Effective mass along ∇z from the ground state's density, in a tetragonal lattice with space group P4₂/mbc

In the infinite continuum, H = −∇² + (∇²√ρ)/√ρ has ground state √ρ, where

ρ = 1 + 0.2 C₁ − 0.4 C₂
C₁ = cos 2x cos z − cos 2y cos z
C₂ = sin 2x sin y − sin x sin 2y

The coordinates are the phases of the reciprocal basis vectors, in which ∇² = ∂x² + ∂y² + 0.75∂z². For small k along ∇z the lowest band is φ|k|². Bound φ = m/m*, which is also a mean-field condensate's superfluid fraction at this density.

Bounds are rounded outwards (lower ones down, upper ones up). Percentages come from the printed numbers.

For periodic u, the state √ρ exp(iκ(z + u)) has energy κ²J, where J = ⟨ρ|∇(z + u)|²⟩ is a mean over the cell. The best u is exact to order κ², so φ = min J/0.75. Subdividing the cell proves 0.27 ≤ ρ ≤ 1.73, so φ ≥ 0.27. By Cauchy–Schwarz, any conserved current also gives a lower bound. A uniform one gives φ ≥ 1/⟨1/ρ⟩ ≥ 0.87, and straight streamlines (Leggett) the mean of each line's harmonic mean, φ ≥ 0.97. At fixed z, ρ averages to 1, so no u(z) improves on φ ≤ 1.

Any u has a residual r = ∇·ρ∇(z + u), and correcting it would lower J by exactly ⟨r (−∇·ρ∇)⁻¹ r⟩. Replacing ρ there by its extremes puts the minimum between J − R/0.27 and J − R/1.73, where R = ⟨r (−∇²)⁻¹ r⟩. These seven waves are needed, with −∇²f = tf:

wave | t | mean square
f₁ = cos 2x sin z − cos 2y sin z | 4.75 | 1/2
f₂ = sin 2z | 3 | 1/2
f₃ = sin 2x sin y sin z + sin x sin 2y sin z | 5.75 | 1/4
f₄ = cos 2x cos 2y sin 2z | 11 | 1/8
f₅ = sin 3x sin 2y sin z + sin 2x sin 3y sin z | 13.75 | 1/4
f₆ = sin 4x sin y sin z + sin x sin 4y sin z | 17.75 | 1/4
f₇ = cos 4x sin 2z + cos 4y sin 2z | 19 | 1/2

∇z·∇C₁ = −0.75 f₁ and ∇z·∇C₂ = 0. So u = 0 has r = −0.15 f₁ and R = 0.15²×(1/2)/4.75 ≈ 0.002368, giving 0.9883 ≤ φ ≤ 0.9982. Next vary u in f₁.

−∇·(C₁∇f₁) = (3/4) f₂ − (11/2) f₄ + (19/8) f₇
−∇·(C₂∇f₁) = (11/8) f₃ − (27/8) f₅ + (35/8) f₆

With coefficient c₁, J = 0.75 + 0.15 c₁ + 2.375 c₁². Near its minimum, u = −0.032 f₁ has J ≈ 0.747632 and
r = 0.002 f₁ + 0.0048 f₂ − 0.0176 f₃ − 0.0352 f₄ + 0.0432 f₅ − 0.056 f₆ + 0.0152 f₇.
Then R ≈ 0.000116 (its largest parts being 38% from f₆, 29% from f₅ and 12% from f₄), so 0.99626 ≤ φ ≤ 0.99676. The best u has the symmetry of ∇z·∇ρ, and all such waves up to a cutoff give:

symmetrized waves in u | J/0.75 ≤ | φ ≥ | φ ≤ | width/(1 − φ) | time
2 with t ≤ 4.75 | 0.99684 | 0.99629 | 0.99676 | 14% | 1 ms
5 with t ≤ 7 | 0.99682 | 0.99633 | 0.99675 | 13% | 1 ms
11 with t ≤ 12 | 0.99681 | 0.99637 | 0.99674 | 11% | 0.9 ms
25 with t ≤ 20.75 | 0.996678 | 0.996642 | 0.996673 | 0.93% | 1 ms
56 with t ≤ 35 | 0.996670 | 0.996657 | 0.996668 | 0.33% | 2 ms
125 with t ≤ 58.75 | 0.9966661 | 0.9966647 | 0.9966659 | 0.036% | 4 ms
275 with t ≤ 99 | 0.99666561 | 0.99666552 | 0.99666560 | 0.0024% | 11 ms

So 1.00334555 ≤ m*/m ≤ 1.00334564. Second order in ρ − 1 gives 1 − 0.002368/0.75, which is provably too high, by about 5.3% of 1 − φ. Along ∇x, φ lies in [0.94804, 0.94806], so that direction is heavier.

Changing the modulation gives:

ρ | second order | certified φ
1 + 0.1 C₁ − 0.2 C₂ | 0.99921 | [0.99920, 0.99921]
1 − 0.4 C₂ | 1 | 1
1 + 0.2 C₁ | 0.99684 | [0.99680, 0.99681]